Anticommutation bounds for the Γ model on a ring of 6 with a dangling site on each vertex

With Pauli matrices X, Y, Z on 12 sites, H is the sum of
YᵢZⱼ + ZᵢYⱼ on i–j = 1–7, 2–3, 4–5, 6–12
XᵢZⱼ + ZᵢXⱼ on i–j = 1–6, 2–8, 3–4, 5–11
XᵢYⱼ + YᵢXⱼ on i–j = 1–2, 3–9, 4–10, 5–6
Bound its lowest eigenvalue E₀.

Bounds, including those on the stars' eigenvalues, are rounded outwards (lower ones down, upper ones up). Percentages come from the printed bounds.

The 24 terms alone give E₀ ≥ −24×1 = −24. If strings P anticommute in pairs, (Σ cP)² = Σ c². Split H into such groups, and add up their minima:
  Y₁Z₇ + Z₁X₆ + X₁Y₂ ≥ −√3
  Z₁Y₇ + X₁Z₆ + Y₁X₂ ≥ −√3
  Y₂Z₃ + X₃Z₄ + Y₃X₉ ≥ −√3
  Z₂Y₃ + Z₃X₄ + X₃Y₉ ≥ −√3
  Y₄Z₅ + X₅Z₁₁ + Y₅X₆ ≥ −√3
  Z₄Y₅ + Z₅X₁₁ + X₅Y₆ ≥ −√3
  the 6 terms left, one by one, ≥ −6
So E₀ ≥ −6×√3 − 6×1 ≥ −16.393.

Halving some terms between two groups does better:
  Y₁Z₇ + 0.5Z₁X₆ + 0.5X₁Y₂ ≥ −√1.5
  Z₁Y₇ + 0.5X₁Z₆ + 0.5Y₁X₂ ≥ −√1.5
  0.5Y₂Z₃ + Z₂X₈ + 0.5Y₁X₂ ≥ −√1.5
  0.5Y₂Z₃ + 0.5X₃Z₄ + Y₃X₉ ≥ −√1.5
  0.5Z₂Y₃ + X₂Z₈ + 0.5X₁Y₂ ≥ −√1.5
  0.5Z₂Y₃ + 0.5Z₃X₄ + X₃Y₉ ≥ −√1.5
  0.5Y₄Z₅ + 0.5X₃Z₄ + X₄Y₁₀ ≥ −√1.5
  0.5Y₄Z₅ + X₅Z₁₁ + 0.5Y₅X₆ ≥ −√1.5
  0.5Z₄Y₅ + 0.5Z₃X₄ + Y₄X₁₀ ≥ −√1.5
  0.5Z₄Y₅ + Z₅X₁₁ + 0.5X₅Y₆ ≥ −√1.5
  Y₆Z₁₂ + 0.5X₁Z₆ + 0.5Y₅X₆ ≥ −√1.5
  Z₆Y₁₂ + 0.5Z₁X₆ + 0.5X₅Y₆ ≥ −√1.5
So E₀ ≥ −12×√1.5 ≥ −14.697.

Or split H into stars, each with half of each of one site's bonds. Their lowest eigenvalues are at least −1.708 for {1…6} and −1 for {7…12}, so E₀ ≥ −16.248.

From above, take a stabilizer state with Y₁Z₇ = Z₁Y₇ = Y₆Z₁₂ = Z₆Y₁₂ = X₂Z₈ = Z₂X₈ = X₅Z₁₁ = Z₅X₁₁ = X₃Y₉ = Y₃X₉ = X₄Y₁₀ = Y₄X₁₀ = −1. The other 12 terms average 0, as each anticommutes with one of these (Y₂Z₃ with X₂Z₈, Z₂Y₃ with X₂Z₈, Y₄Z₅ with X₅Z₁₁, Z₄Y₅ with X₅Z₁₁, X₁Z₆ with Y₁Z₇, Z₁X₆ with Y₁Z₇, X₃Z₄ with Y₃X₉, Z₃X₄ with X₃Y₉, …). So E₀ ≤ −12×1 = −12.

A Lanczos vector on 4096 states certifies E₀ ≤ −14.01988. Relative to that upper bound, the groups are 4.8% off, the stars 16% and the stabilizer state 14%. A moment bound minimizes ⟨H⟩ requiring only ⟨O†O⟩ ≥ 0, for O in the span of 1 and:
  the 36 single Paulis (306 moments after symmetry): no gain over −24
  the 24 terms, knowing only which anticommute (Lovász): E₀ ≥ −14.697, 4.8% off
  the terms, with their true products (129 moments): E₀ ≥ −14.697, 4.8% off
  + all strings on a site or bond (2277 moments, 4 s): E₀ ≥ −14.125, 0.75% off
  + products of touching terms (3830 moments, 16 s): E₀ ≥ −14.071, 0.36% off

Uncertified means of each type of term:
term | Lovász | last relaxation | a ground state
YZ | −0.612 | −0.600 | −0.599
ZY | −0.612 | −0.583 | −0.581
XZ | −0.612 | −0.577 | −0.573
ZX | −0.612 | −0.577 | −0.573
XY | −0.612 | −0.582 | −0.581
YX | −0.612 | −0.601 | −0.599